Density-matrix conditions for 1,2,4-triazine in the Pariser–Parr–Pople model

The molecule is C₃H₃N₃, with the SMILES c1cnncn1. Its six heavy atoms, numbered in that order, have one π orbital each, and the six bonds are 1–2–3–4–5–6 and 1–6. The Hamiltonian is H = −t Σ hᵢⱼ + Σ εᵢnᵢ + U Σ nᵢ↑nᵢ↓ + Σ Vᵢⱼ(nᵢ − 1)(nⱼ − 1), where hᵢⱼ = Σσ (c†ᵢσ cⱼσ + h.c.) hops along a bond. Here t = 2.4 eV and U = 8 eV. The site energy εᵢ is −2 eV on nitrogens 3, 4 and 6, and 0 elsewhere. The geometry is idealized as flat, with bonds of 1.4 Å and regular rings. The last sum has each pair of atoms once. At r Å apart, Vᵢⱼ is the screened form U/(2√(1 + 0.6117r²)) rounded to 0.01 eV, which at the shortest distances gives 2.70 eV at 1.40 Å, 1.87 eV at 2.42 Å and 1.66 eV at 2.80 Å.

We bound E₀, the lowest energy of this finite lattice model with six π electrons and any spin, by minimizing ⟨H⟩ under conditions that every two-electron density matrix obeys. The dual solutions are verified in interval arithmetic.

Bounds are rounded outwards (lower ones down, upper ones up). Gaps, gains and their percentages come from the printed numbers.

The Hückel levels are −5.991, −4.011, −2.894, 0.894, 2.011 and 3.991 eV, so six free electrons close a shell below a gap of 3.788 eV. The best determinant found gives E₀ ≤ −17.452 eV and a Lanczos vector of spin 0 over 400 determinants gives E₀ ≤ −18.625 eV, a correlation energy of 1.173 eV.

Averaged over spin rotations, the one- and two-electron density matrices have 372 distinct entries, which fix ⟨H⟩ and are tied by ⟨Σnᵢ⟩ = 6 and ⟨c†c(Σnᵢ − 6)⟩ = 0. Condition D asks for ⟨A†A⟩ ≥ 0 for every combination A of products cc, which gives blocks of 21 singlet and 15 triplet pairs. Alone, it lets all 15 electron pairs take the ground state of two electrons with the one-body terms divided by 5, after the products of charges are expanded. That energy is at least −4.5935 eV for a singlet and −4.4758 eV for a triplet, so E₀ ≥ 32.4 + 15×(−4.5935) = −36.5025 eV. This puts 4.28 electrons in one orbital.

Q does the same for c†c†, and G for c†c less a constant, with 36 charge and 36 spin operators. T1 and T2 ask for ⟨A†A + AA†⟩ ≥ 0 with A made of ccc or of c†cc, in which three-electron terms cancel; T2 has 216 spin-½ and 90 spin-3/2 operators.

conditions | largest block | seconds | E₀ ≥ | gap/correlation energy
DQ | 21 | 0.2 | −19.898 | 109%
DG | 36 | 0.4 | −18.887 | 22%
DQG | 36 | 0.5 | −18.801 | 15%
DQG + T1 | 70 | 1.0 | −18.666 | 3.5%
DQG + T2 terms within a bond | 42 | 0.6 | −18.801 | 15%
DQG + T2 terms on any two atoms | 96 | 0.9 | −18.730 | 9.0%
DQG + T1 + T2 | 216 | 5.9 | −18.641 | 1.4%

The optima found violate the missing conditions by these lowest eigenvalues, for A with a unit vector of coefficients over distinct products of spin orbitals.

optimum | Q (singlet, triplet) | G (charge, spin) | T1 (spin ½, 3/2) | T2 (spin ½, 3/2)
D | −1.8, −1.8 | −4.7, −8.6 | −2.0, −2.0 | −8.6, −8.6
DQ | imposed | −0.11, −0.22 | −0.10, −0.035 | −0.29, −0.20
DG | −0.045, −0.0028 | imposed | −0.048, −0.016 | −0.059, −0.028
DQG | imposed | imposed | −0.013, −0.016 | −0.025, −0.019
DQG + T1 | imposed | imposed | imposed | −0.0014, −0.00088

A most violated T2 operator at the DQG optimum has 3%, 43% and 54% of its weight on one, two and three atoms. Of the 0.160 eV that T1 and T2 gain together, T1 alone brings 84% and T2 within bonds 0%. Taking one block out of DQG lowers its unrounded bound (in eV) by 0.389 for G's spin block, 0.326 for G's charge block, 0.081 for D's singlets and 0.081 for Q's singlets, and by under 0.001 for D's triplets or Q's triplets. Some of the uncertified optimal moments compare with the trial state's as follows.

moment | DQ | DQG | all five | trial state
⟨n₁⟩ | 0.914 | 0.900 | 0.899 | 0.898
⟨n₂⟩ | 0.933 | 0.924 | 0.922 | 0.922
⟨n₃⟩ | 1.067 | 1.076 | 1.077 | 1.078
⟨n₄⟩ | 1.086 | 1.100 | 1.101 | 1.102
⟨n₅⟩ | 0.893 | 0.870 | 0.866 | 0.866
⟨n₁↑n₁↓⟩ | 0.088 | 0.118 | 0.127 | 0.128
⟨n₂↑n₂↓⟩ | 0.097 | 0.128 | 0.137 | 0.138
⟨n₃↑n₃↓⟩ | 0.163 | 0.205 | 0.214 | 0.216
⟨n₄↑n₄↓⟩ | 0.175 | 0.218 | 0.228 | 0.229
⟨n₅↑n₅↓⟩ | 0.079 | 0.107 | 0.114 | 0.115
⟨h₁₂⟩ | 1.210 | 1.194 | 1.200 | 1.201
⟨h₁₆⟩ | 1.246 | 1.246 | 1.258 | 1.261
⟨h₂₃⟩ | 1.262 | 1.264 | 1.276 | 1.279
⟨h₃₄⟩ | 1.210 | 1.194 | 1.200 | 1.201
⟨h₄₅⟩ | 1.246 | 1.246 | 1.258 | 1.261
⟨S₁·S₂⟩ | −0.352 | −0.245 | −0.233 | −0.231
⟨S₁·S₆⟩ | −0.367 | −0.264 | −0.253 | −0.253
⟨S₂·S₃⟩ | −0.372 | −0.272 | −0.261 | −0.261
⟨S₃·S₄⟩ | −0.352 | −0.245 | −0.233 | −0.231
natural occupation 2 | 1.915 | 1.911 | 1.917 | 1.920
natural occupation 3 | 1.915 | 1.907 | 1.911 | 1.914
natural occupation 4 | 0.084 | 0.093 | 0.089 | 0.086
natural occupation 5 | 0.084 | 0.089 | 0.083 | 0.080

As the electron number N varies, the first three rungs give these lower bounds.

N | best determinant | trial spin | E₀ ≤ | DQ | DG | DQG | last gap/correlation energy
4 | −14.165 | 0 | −14.758 | −15.608 | −15.054 | −14.977 | 37%
5 | −17.419 | 1/2 | −18.289 | −19.451 | −18.740 | −18.573 | 33%
6 | −17.452 | 0 | −18.625 | −19.898 | −18.887 | −18.801 | 15%
7 | −11.419 | 1/2 | −12.289 | −13.451 | −13.139 | −12.573 | 33%
8 | −2.165 | 0 | −2.758 | −3.608 | −3.831 | −2.977 | 37%